N–H stretches of carbamoyl fluoride with 2 quanta

In carbamoyl fluoride (SMILES NC(=O)F), take 2 N–H bonds that share their N atom, and no other motion. With Δrᵢ a bond's extension and Morse parameters a = (2.12, 2.11) Å⁻¹, let xᵢ = aᵢΔrᵢ ∈ ℝ, pᵢ = −i∂/∂xᵢ and yᵢ = 1 − exp(−xᵢ). Masses, angles and B3LYP/def2-SVP force constants, rounded, give in cm⁻¹

H = 80.6p₁² + 79.8p₂² − 5.39p₁p₂ + 42100y₁² + 42700y₂² − 450y₁y₂.

With eigenvalues E₀ ≤ E₁ ≤ … counted by multiplicity, enclose the cluster E₃ to E₅, in which the bonds share 2 quanta. All claims are about this model, not about experiment.

Bounds, including derived ones and the highest Ritz value, are rounded outwards (lower ones down, upper ones up), and the fraction paid for each cross term is rounded up. Percentages come from the printed numbers.

Uncoupled, the Morse levels are 3684.161(v + ½) − 80.6(v + ½)² for bond 1 and 3691.861(v + ½) − 79.8(v + ½)² for bond 2. In products of those states the cluster's diagonal energies are 10531.6 for |20⟩; 10701.2 for |11⟩; 10551.8 for |02⟩. Moving one quantum gives elements such as ⟨20|H|11⟩ = −91.5 and ⟨11|H|02⟩ = −91.6; for harmonic bonds 1 and 2 with a single quantum it would be −2.695·22.99 − 225/22.99 = −71.7, where 22.99 is the geometric mean of √(42100/80.6) and √(42700/79.8). The eigenvalues of this block are the usual local-mode estimate, and are not bounds.

To count levels, pay for each cross term out of its two squares (2|ab| ≤ a² + b²). That leaves 0.966 of the pᵢ² terms and 0.994 of the yᵢ² terms, so H is at least a sum of Morse oscillators with levels 3610.109(v + ½) − 77.8596(v + ½)² for bond 1 and 3617.655(v + ½) − 77.0868(v + ½)² for bond 2. It gives E₃ ≥ 10328.2, which is 137 too low. But it has just 6 states with at most 2 quanta, and the lowest of the others, |30⟩, proves E₆ ≥ 13471.1.

That is 2698 above the highest Ritz value in those 6 products, 10773.24, so Temple's inequality, with that Ritz vector's variance, gives E₅ ≥ 10769.86. For the other levels it would divide by spacings inside the cluster. Lehmann's method needs only the outer gap: if (H − λ)(H − 13471.1) is negative on a j-dimensional space, then E_(6−j) > λ. The table gives the distance between Lehmann's and Ritz's bounds before rounding, for three levels and for the widest in the cluster, which is also given relative to the cluster's spread of 307.

quanta in the basis | functions | E₀ | E₃ | E₅ | widest | widest/spread | time
≤ 2 | 6 | 0.023 | 2.7 | 3.4 | 3.4 | 1.1% | 20 ms
≤ 4 | 15 | 0.00016 | 0.51 | 0.20 | 0.51 | 0.17% | 20 ms
≤ 6 | 28 | 2.6×10⁻⁶ | 0.0078 | 0.0032 | 0.0078 | 0.0025% | 30 ms
≤ 8 | 45 | 1.5×10⁻⁷ | 0.00019 | 9.4×10⁻⁵ | 0.00019 | 6.2×10⁻⁵% | 40 ms

The best enclosures are 3647.33852 ≤ E₀ ≤ 3647.33853 and the following. The last column is the Ritz state's weight on products with all quanta in one bond, uncertified.

level | enclosure | block's eigenvalue | which is | weight
E₃ | [10465.0465, 10465.0468] | 10466.14 | too high | 0.77
E₄ | [10544.2240, 10544.2243] | 10545.46 | too high | 0.99
E₅ | [10771.7521, 10771.7522] | 10772.95 | too high | 0.24

The same calculation encloses the lower clusters. The lowest 2 levels of a cluster span [134.52, 134.53] with 1 quantum and [79.177, 79.178] with 2. So for these N–H bonds the span provably shrinks from 1 to 2 quanta.

Gaps and ratios use the printed bounds unless stated. Intermediate decimals and uncertified values are each rounded from full precision.